Is there a complete gap above band 4 of a simple cubic lattice with space group P4₁32?

An atom in the infinite continuum has H = −∇² + V with

V = −2 (sin 2x sin y − sin 2x cos z + cyclic).

Lengths are in units of a/2π and energies of (2πħ/a)²/2m, for a cube of side a. Reciprocal vectors G = (h, j, l) have integer entries, and |G|² = h² + j² + l². Bound Δ = min E₅(k) − max E₄(k), over the whole Brillouin zone of the primitive cell. “+ cyclic” adds the two images, under x → y → z → x, of all the terms before it in its sum.

Bounds are rounded outwards (lower ones down, upper ones up), and squared distances are rounded up. Percentages and bounds on Δ come from the printed numbers, unless marked “before rounding” or “by slope”.

Term by term V ≥ −(2×6) = −12, and subdividing the cell proves V ≥ v = −8.49. Treated as separate oscillators (uncertified), the wells give Δ ≈ 2.1.

well at (in units of π) | per primitive cell | V | curvatures κ | quanta √(2κ) | lowest level
(1/4, 3/4, 5/4) | 4 | −8.49 | 14.1, 14.1, 14.1 | 5.31, 5.31, 5.31 | −0.53
(1/4, 1/4, 3/4) | 12 | −2.83 | 2.83, 2.83, 8.49 | 2.38, 2.38, 4.12 | 1.61

Symmetry and time reversal leave 1/48 of the zone, a tetrahedron with corners Γ = (0, 0, 0), X = (1/2, 0, 0), M = (1/2, 1/2, 0) and R = (1/2, 1/2, 1/2), where |k|² ≤ 3/4. Plane waves up to a cutoff give upper bounds. On the rest H(k) ≥ d(G) = (|G| − |k|max)² − 8.49. If every d exceeds 0.3, subtracting Σ V|G⟩⟨G|V/(d − 0.3) over them (Schur) gives a lower matrix, whose levels below 0.3 are lower bounds at every k. Where a coarse search puts the edges, the two matrices give:

G² up to | waves | least d | E₄ at R | E₅ at M
3 | 27 | (√4 − 0.866)² − 8.49 ≈ −7.2 | ≤ 0.22, no lower bound | ≤ 0.40, no lower bound
6 | 81 | (√8 − 0.866)² − 8.49 ≈ −4.6 | ≤ −0.77, no lower bound | ≤ 0.22, no lower bound
10 | 147 | (√11 − 0.866)² − 8.49 ≈ −2.5 | ≤ −1.25, no lower bound | ≤ 0.07, no lower bound
16 | 257 | (√17 − 0.866)² − 8.49 ≈ 2.1 | [−1.98, −1.53] | [−0.066, 0.015]
22 | 461 | (√24 − 0.866)² − 8.49 ≈ 7.8 | [−1.676, −1.642] | [0.0006, 0.0073]

With 461 waves, the symmetry points and corners show that Δ ≤ 0.01 + 1.65 = 1.66:

k | levels for V = 0 | lower bands, roughly | E₄ | E₅
Γ | 0, 1 (×6) | −1.8, −1.6, −1.6 | [−1.66, −1.62] | [0.15, 0.17]
X | 1/4 (×2), 5/4 (×8) | −1.7, −1.7, −1.6 | [−1.65, −1.61] | [0.05, 0.07]
M | 1/2 (×4), 3/2 (×8) | −1.7, −1.7, −1.6 | [−1.67, −1.62] | [0.00, 0.01]
R | 3/4 (×8) | −1.7, −1.6, −1.6 | [−1.68, −1.64] | [0.08, 0.10]

In between, use that H(k) − |k|² is affine in k. Cut the domain into eight cells and freeze the four lowest states of each centre. Their top Ritz value is at least E₄ and convex in k, so the corners prove E₄ ≤ −1.55:

corners (worst 6 cells) | top Ritz value there
(1/4, 0, 0), X, (1/4, 1/4, 0), (1/4, 1/4, 1/4) | −1.59, −1.55, −1.59, −1.55
(1/4, 1/4, 0), (1/2, 1/4, 0), M, (1/4, 1/4, 1/4) | −1.58, −1.59, −1.56, −1.55
(1/4, 1/4, 0), X, (1/2, 1/4, 0), (1/4, 1/4, 1/4) | −1.59, −1.55, −1.59, −1.55
(1/4, 1/4, 1/4), (1/2, 1/4, 0), M, (1/2, 1/4, 1/4) | −1.55, −1.59, −1.56, −1.59
(1/4, 1/4, 1/4), (1/2, 1/4, 1/4), (1/2, 1/2, 1/4), R | −1.55, −1.59, −1.60, −1.58
(1/4, 1/4, 1/4), (1/2, 1/4, 1/4), M, (1/2, 1/2, 1/4) | −1.55, −1.59, −1.56, −1.60

For E₅, cut the domain afresh, and in each cell add to the lower matrix a large multiple of the projector on the centre's four lowest states. That has rank four, so the least eigenvalue μ is still at most E₅. For any point c, μ − |k − c|² is concave in k, so its least value at the corners bounds the whole cell. With rounded entries this gives E₅ ≥ −0.05:

corners (worst 6 cells) | μ there | c | squared distance to c | least difference
(1/4, 1/4, 1/4), (1/2, 1/4, 0), M, (1/2, 1/4, 1/4) | 0.02, 0.02, −0.02, 0.01 | (0.4, 0.4, 0.1) | 0.07, 0.05, 0.03, 0.06 | −0.05
(1/4, 1/4, 1/4), (1/2, 1/4, 1/4), M, (1/2, 1/2, 1/4) | 0.02, 0.01, −0.01, 0.00 | (0.4, 0.4, 0.11) | 0.07, 0.06, 0.04, 0.04 | −0.05
(1/4, 1/4, 0), (1/2, 1/4, 0), M, (3/8, 3/8, 1/8) | 0.04, 0.01, −0.02, 0.01 | (0.44, 0.44, 0) | 0.08, 0.04, 0.01, 0.03 | −0.04
(1/4, 1/4, 0), X, (1/2, 1/4, 0), (1/4, 1/4, 1/4) | 0.05, 0.04, 0.01, 0.02 | (0.38, 0.18, 0.12) | 0.04, 0.07, 0.04, 0.04 | −0.03
(1/4, 1/4, 1/4), (1/2, 1/4, 1/4), (1/2, 1/2, 1/4), R | 0.01, 0.01, 0.00, 0.06 | (0.38, 0.38, 0.26) | 0.04, 0.04, 0.03, 0.09 | −0.03
(1/4, 1/4, 1/4), X, (1/2, 1/4, 0), (1/2, 1/4, 1/4) | 0.02, 0.04, 0.02, 0.01 | (0.4, 0.17, 0.14) | 0.05, 0.06, 0.04, 0.03 | −0.03

Conversely, E₄ ≥ −1.648 at X and E₅ ≤ 0.0073 at M, so Δ ≤ 1.6553. The slack is the distance to that, as a share of its size. Now bisect the worst cell repeatedly, each half keeping its parent's bound if that is better. Here the corner values and distances aren't rounded. For comparison, the last column uses only that √(E + 8.49) has slope at most 1 in k, with at least as many cells.

cells | max E₄ ≤ | min E₅ ≥ | Δ ≥ | slack | time | Δ ≥, by slope
1 + 1 | −1.38 | −0.14 | 1.24 | 25% | 1.2 s | −3.54
8 + 8 | −1.55 | −0.05 | 1.50 | 9.4% | 11 s | −0.97
40 + 40 | −1.592 | −0.004 | 1.588 | 4.1% | 41 s | 0.04
200 + 40 | −1.608 | −0.004 | 1.604 | 3.1% | 74 s | 0.63

So 1.604 ≤ Δ ≤ 1.6553, and the gap is complete. Before rounding, the cutoff's uncertainty in the two levels behind the upper bound makes up 80% of this interval. The cells that could still hold the edges are too spread out to locate them. The oscillator estimate is about 1.3 times the gap.

The same proof at other depths gives:

V scaled by | max E₄ | min E₅ | Δ
0.25 | [0.95, 0.96] | [0.66, 0.67] | [−0.30, −0.28]
0.5 | [0.29, 0.33] | [0.50, 0.51] | [0.17, 0.22]
0.75 | [−0.59, −0.56] | [0.28, 0.30] | [0.84, 0.89]
1 | [−1.648, −1.608] | [−0.004, 0.0073] | [1.604, 1.6553]

The gap opens between 0.25 and 0.5 times this depth.